Three-index conditions on a few orbitals: cyclic CH₄BP, (6e, 6o)

The model geometry is C1, with these bond lengths in Å: B–C 1.53; C–P 1.91; B–P 1.89; C–H1 1.09; C–H2 1.09; B–H3 1.19; P–H4 1.43. Angles: H1–C–B 121°, H2–C–B 120°, H3–B–C 145°, H4–P–C 98°. Dihedrals: P–C–B–H3 164°, H1–C–B–P −115°, H2–C–B–P 97°, H4–P–C–B −79°. H is the Coulomb Hamiltonian of 6 electrons in the 6 natural orbitals of a singlet CASSCF/def2-SVP solution, with 12 inner orbitals kept full. This finite model is defined by its integrals in double precision, and its lower bounds say nothing about the continuum.

Orbitals (main atomic weights; outer means beyond the valence shells):
1: σ(B–P, P–H4); P 3p 40%, H4 1s 23%, B 2p 15%
2: mixed; P 3p 56%, C 2p 27%
3: on P; P 3p 57%, P 3s 24%
4: σ*(C–P); P 3p 39%, C 2p 24%, B 2p 16%
5: σ*(B–P, C–P, P–H); P 3p 52%, H4 1s 13%, non-valence 12%
6: partly outer

The determinant Φ with occupations |222000⟩ lies at −405.4049 hartree. E is H's lowest singlet eigenvalue, in millihartree (mEh) from there, and −E will be called the correlation energy. On which orbitals must T1 and T2′ be imposed to mend the DQG lower bound?

Energy bounds are rounded outwards (lower ones down, upper ones up). The gaps and percentages that follow come from the printed numbers.

⟨H⟩ is linear in the one- and two-electron density matrices (the moments), so its minimum under conditions that every state obeys is a lower bound, here certified in interval arithmetic. The minimizing moments are called the optimum. With annihilators a, occupations n = a†a and their total N, ⟨B†B⟩ ≥ 0 for any linear combination B of monomials aa (D), a†a† (Q) or a†a (G). For aaa (T1) or a†aa (T2), the three-electron terms cancel in ⟨B†B + BB†⟩ ≥ 0. T2′ is ⟨B†B + CC†⟩ ≥ 0, where C is of type a†aa and B adds single annihilators to it. The moments are spin-invariant, and obey the sum rules ⟨X(N − 6)⟩ = ⟨XS_z⟩ = 0 for X = 1 or a†a.

Full CI (175 singlet functions) gives a state Ψ with the leading weights |222000⟩ 0.956, |202200⟩ 0.0086, |220020⟩ 0.0057, |211110⟩ 0.0056, |220200⟩ 0.0048, |220002⟩ 0.0035 and occupations 1.985, 1.968, 1.957, 0.042, 0.030, 0.018. Ψ proves E ≤ −48.9967 and is numerically exact, so a lower bound's gap to that is its own slack. DQG gives E ≥ −54.31 in 0.3 s, a gap of 5.3133 mEh, or 11% of the correlation energy.

Restricted to k orbitals, T1 and T2′ are matrices with one row for each operator, or k(2k² − k + 1) spin-adapted rows. The DQG optimum, with (uncertified) occupations 1.979, 1.961, 1.958, 0.045, 0.034, 0.023, violates them by over 10⁻⁵ on 3 of the 15 pairs, 18 of the 20 triples and 15 of the 15 quadruples of orbitals. An eigenvalue is the least value of a condition's mean square over B with coefficients of norm 1. Each line below adds the conditions on one of the most violated sets to DQG, or on all sets of a size at once, as separate matrices.
orbitals | rows | lowest eigenvalue | E ≥ | DQG gap closed
{2,5} | 14 | −0.00066 | −54.31 | 0%
{2,3} | 14 | −0.00034 | −54.31 | 0%
{1,2,3} | 48 | −0.0046 | −54.12 | 3.6%
{2,3,5} | 48 | −0.0038 | −54.13 | 3.4%
{2,4,5} | 48 | −0.0035 | −54.03 | 5.3%
{2,3,4,5} | 116 | −0.0088 | −53.09 | 23%
{1,2,3,5} | 116 | −0.0058 | −53.87 | 8.3%
{1,2,3,4} | 116 | −0.0053 | −53.53 | 15%
{1,3,5,6} | 116 | −0.0049 | −53.40 | 17%
all pairs | 210 | – | −54.31 | 0%
all triples | 960 | – | −53.76 | 10%
all quadruples | 1740 | – | −52.10 | 42%

Now grow the best of those quadruples, 2 [mixed], 3 [on P], 4 [σ*(C–P)] and 5 [σ*(B–P, C–P, P–H)], by adding each time the orbital that exposes the lowest eigenvalue. The DQG optimum violates T1 on the set. Take B₁ = a₄↑a₃↓a₃↑ and B₂ = a₄↑a₂↓a₂↑ (braces are anticommutators).
rounded mean of | Ψ | DQG
{B₁†, B₁} = n₃↑n₃↓n₄↑ + (1−n₃↑)(1−n₃↓)(1−n₄↑) = 1 − n₃↑ − n₃↓ − n₄↑ + n₃↑n₃↓ + n₃↑n₄↑ + n₃↓n₄↑ | 0.0202 | 0.0190
{B₂†, B₂} = n₂↑n₂↓n₄↑ + (1−n₂↑)(1−n₂↓)(1−n₄↑) | 0.0070 | 0.0015
{B₁†, B₂} = [n₄↑ + (1−n₄↑)]a†₃↑a†₃↓a₂↓a₂↑ = a†₃↑a†₃↓a₂↓a₂↑ | 0.0085 | 0.0081
In the last column the cross term's size exceeds the Cauchy–Schwarz limit √(0.0190×0.0015) = 0.0053. For B = B₁ − 2B₂, ⟨B†B + BB†⟩ = 0.0190 + 4×0.0015 − 4×0.0081 = −0.0074, against 0.0142 in Ψ.
The DQG optimum violates T2′ on the set. Take B₁ = a†₄↓a₃↓a₂↑ and B₂ = a†₃↑a₄↑a₂↑.
rounded mean of | Ψ | DQG
{B₁†, B₁} = n₂↑n₃↓(1−n₄↓) + (1−n₂↑)(1−n₃↓)n₄↓ = n₄↓ + n₂↑n₃↓ − n₂↑n₄↓ − n₃↓n₄↓ | 0.9626 | 0.9696
{B₂†, B₂} = n₂↑(1−n₃↑)n₄↑ + (1−n₂↑)n₃↑(1−n₄↑) | 0.0079 | 0.0038
{B₁†, B₂} = [n₂↑ + (1−n₂↑)]a†₃↑a†₃↓a₄↓a₄↑ = a†₃↑a†₃↓a₄↓a₄↑ | −0.0682 | −0.0754
In the last column the cross term's size exceeds the Cauchy–Schwarz limit √(0.9696×0.0038) = 0.0607. For B = B₁ + 10B₂, ⟨B†B + BB†⟩ = 0.9696 + 100×0.0038 − 20×0.0754 = −0.1584, against 0.3886 in Ψ. With 116 rows on {2,3,4,5} (0.4 s), E ≥ −53.09: 23% of the DQG gap is closed.

Adding orbital 1 or 6 would expose an eigenvalue of −0.0058 or −0.0035, so 1 [σ(B–P, P–H4)] is next. The previous optimum violates T1 on the enlarged set. Take B₁ = a₄↑a₃↑a₁↑, B₂ = a₅↑a₂↑a₁↑ and B₃ = a₅↑a₃↑a₂↑.
rounded mean of | Ψ | optimum
{B₁†, B₁} = n₁↑n₃↑n₄↑ + (1−n₁↑)(1−n₃↑)(1−n₄↑) = 1 − n₁↑ − n₃↑ − n₄↑ + n₁↑n₃↑ + n₁↑n₄↑ + n₃↑n₄↑ | 0.0130 | 0.0140
{B₂†, B₂} = n₁↑n₂↑n₅↑ + (1−n₁↑)(1−n₂↑)(1−n₅↑) | 0.0079 | 0.0055
{B₃†, B₃} = n₂↑n₃↑n₅↑ + (1−n₂↑)(1−n₃↑)(1−n₅↑) | 0.0047 | 0.0053
{B₁†, B₂} = [n₁↑ + (1−n₁↑)]a†₃↑a†₄↑a₅↑a₂↑ = a†₃↑a†₄↑a₅↑a₂↑ | −0.0074 | −0.0083
{B₁†, B₃} = [n₃↑ + (1−n₃↑)]a†₁↑a†₄↑a₅↑a₂↑ = a†₁↑a†₄↑a₅↑a₂↑ | −0.0050 | −0.0059
{B₂†, B₃} = −[n₂↑n₅↑ − (1−n₂↑)(1−n₅↑)]a†₁↑a₃↑ = (1 − n₂↑ − n₅↑)a†₁↑a₃↑ | 0.0004 | 0.0009
For B = B₁ + B₂ + B₃, the last column gives ⟨B†B + BB†⟩ = 0.0140 + 0.0055 + 0.0053 − 2×0.0083 − 2×0.0059 + 2×0.0009 = −0.0018, against 0.0016 in Ψ.
The previous optimum violates T2′ on the enlarged set. Take B₁ = a†₅↓a₄↑a₁↑, B₂ = a†₅↓a₄↑a₃↑ and B₃ = a†₅↓a₅↑a₂↑.
rounded mean of | Ψ | optimum
{B₁†, B₁} = n₁↑n₄↑(1−n₅↓) + (1−n₁↑)(1−n₄↑)n₅↓ = n₅↓ + n₁↑n₄↑ − n₁↑n₅↓ − n₄↑n₅↓ | 0.01800 | 0.01926
{B₂†, B₂} = n₃↑n₄↑(1−n₅↓) + (1−n₃↑)(1−n₄↑)n₅↓ | 0.01651 | 0.01591
{B₃†, B₃} = n₂↑n₅↑(1−n₅↓) + (1−n₂↑)(1−n₅↑)n₅↓ | 0.00754 | 0.00646
{B₁†, B₂} = [n₄↑(1−n₅↓) − (1−n₄↑)n₅↓]a†₁↑a₃↑ = (n₄↑ − n₅↓)a†₁↑a₃↑ | −0.00273 | −0.00308
{B₁†, B₃} = [(1−n₅↓) + n₅↓]a†₁↑a†₄↑a₅↑a₂↑ = a†₁↑a†₄↑a₅↑a₂↑ | −0.00499 | −0.00591
{B₂†, B₃} = [(1−n₅↓) + n₅↓]a†₃↑a†₄↑a₅↑a₂↑ = a†₃↑a†₄↑a₅↑a₂↑ | −0.00742 | −0.00832
For B = B₁ + 2B₂ + 3B₃, the last column gives ⟨B†B + BB†⟩ = 0.01926 + 4×0.01591 + 9×0.00646 − 4×0.00308 − 6×0.00591 − 12×0.00832 = −0.00658, against 0.02200 in Ψ. With 230 rows on {1,2,3,4,5} (0.8 s), E ≥ −51.19: 59% of the DQG gap is closed.

Orbital 6 [partly outer] comes last. The previous optimum violates T1 on the enlarged set. Take B₁ = a₄↑a₃↓a₁↑, B₂ = a₄↓a₃↑a₁↑, B₃ = a₆↑a₂↓a₁↑ and B₄ = a₆↓a₂↑a₁↑.
rounded mean of | Ψ | optimum
{B₁†, B₁} = n₁↑n₃↓n₄↑ + (1−n₁↑)(1−n₃↓)(1−n₄↑) = 1 − n₁↑ − n₃↓ − n₄↑ + n₁↑n₃↓ + n₁↑n₄↑ + n₃↓n₄↑ | 0.01326 | 0.01312
{B₂†, B₂} = n₁↑n₃↑n₄↓ + (1−n₁↑)(1−n₃↑)(1−n₄↓) | 0.01276 | 0.01275
{B₃†, B₃} = n₁↑n₂↓n₆↑ + (1−n₁↑)(1−n₂↓)(1−n₆↑) | 0.00704 | 0.00655
{B₄†, B₄} = n₁↑n₂↑n₆↓ + (1−n₁↑)(1−n₂↑)(1−n₆↓) | 0.00648 | 0.00515
{B₁†, B₂} = [n₁↑ + (1−n₁↑)]a†₃↓a†₄↑a₄↓a₃↑ = a†₃↓a†₄↑a₄↓a₃↑ | 0.00007 | 0.00043
{B₁†, B₃} = [n₁↑ + (1−n₁↑)]a†₃↓a†₄↑a₆↑a₂↓ = a†₃↓a†₄↑a₆↑a₂↓ | −0.00186 | −0.00294
{B₁†, B₄} = [n₁↑ + (1−n₁↑)]a†₃↓a†₄↑a₆↓a₂↑ = a†₃↓a†₄↑a₆↓a₂↑ | 0.00584 | 0.00666
{B₂†, B₃} = [n₁↑ + (1−n₁↑)]a†₃↑a†₄↓a₆↑a₂↓ = a†₃↑a†₄↓a₆↑a₂↓ | 0.00584 | 0.00666
{B₂†, B₄} = [n₁↑ + (1−n₁↑)]a†₃↑a†₄↓a₆↓a₂↑ = a†₃↑a†₄↓a₆↓a₂↑ | −0.00186 | −0.00294
{B₃†, B₄} = [n₁↑ + (1−n₁↑)]a†₂↓a†₆↑a₆↓a₂↑ = a†₂↓a†₆↑a₆↓a₂↑ | −0.00073 | −0.00080
For B = B₁ − B₂ + B₃ − 2B₄, the last column gives ⟨B†B + BB†⟩ = 0.01312 + 0.01275 + 0.00655 + 4×0.00515 − 2×0.00043 − 2×0.00294 − 4×0.00666 − 2×0.00666 − 4×0.00294 + 4×0.00080 = −0.00224, against 0.01556 in Ψ.
The previous optimum violates T2′ on the enlarged set. Take B₁ = a†₆↓a₅↑a₃↑, B₂ = a†₅↓a₆↑a₃↑ and B₃ = a†₆↓a₆↑a₃↑.
rounded mean of | Ψ | optimum
{B₁†, B₁} = n₃↑n₅↑(1−n₆↓) + (1−n₃↑)(1−n₅↑)n₆↓ = n₆↓ + n₃↑n₅↑ − n₃↑n₆↓ − n₅↑n₆↓ | 0.00875 | 0.00850
{B₂†, B₂} = n₃↑(1−n₅↓)n₆↑ + (1−n₃↑)n₅↓(1−n₆↑) | 0.00783 | 0.00791
{B₃†, B₃} = n₃↑n₆↑(1−n₆↓) + (1−n₃↑)(1−n₆↑)n₆↓ | 0.00085 | 0.00098
{B₁†, B₂} = −[n₃↑ + (1−n₃↑)]a†₅↑a†₅↓a₆↓a₆↑ = −a†₅↑a†₅↓a₆↓a₆↑ | −0.00594 | −0.00662
{B₁†, B₃} = [n₃↑(1−n₆↓) − (1−n₃↑)n₆↓]a†₅↑a₆↑ = (n₃↑ − n₆↓)a†₅↑a₆↑ | 0.00130 | 0.00155
{B₂†, B₃} = −[n₃↑n₆↑ − (1−n₃↑)(1−n₆↑)]a†₆↓a₅↓ = (1 − n₃↑ − n₆↑)a†₆↓a₅↓ | −0.00004 | 0.00039
For B = B₁ + B₂ − 2B₃, the last column gives ⟨B†B + BB†⟩ = 0.00850 + 0.00791 + 4×0.00098 − 2×0.00662 − 4×0.00155 − 4×0.00039 = −0.00067, against 0.00306 in Ψ. With 402 rows on {1,2,3,4,5,6} (2.6 s), E ≥ −49.0860: 98% of the DQG gap is closed, and 0.0893 mEh (0.18% of the correlation energy) is left.

Leaving one orbital out loses part of the full gain, from DQG to T1 and T2′ on all orbitals:
orbital | occupation in Ψ | E ≥ | share of the full gain lost
1 [σ(B–P, P–H4)] | 1.985 | −52.13 | 58%
2 [mixed] | 1.968 | −52.17 | 59%
3 [on P] | 1.957 | −52.86 | 72%
4 [σ*(C–P)] | 0.042 | −52.11 | 58%
5 [σ*(B–P, C–P, P–H)] | 0.030 | −52.20 | 60%
6 [partly outer] | 0.018 | −51.19 | 40%

So 5 of the 6 orbitals, with 57% of the rows, bring 60% of what all 6 gain.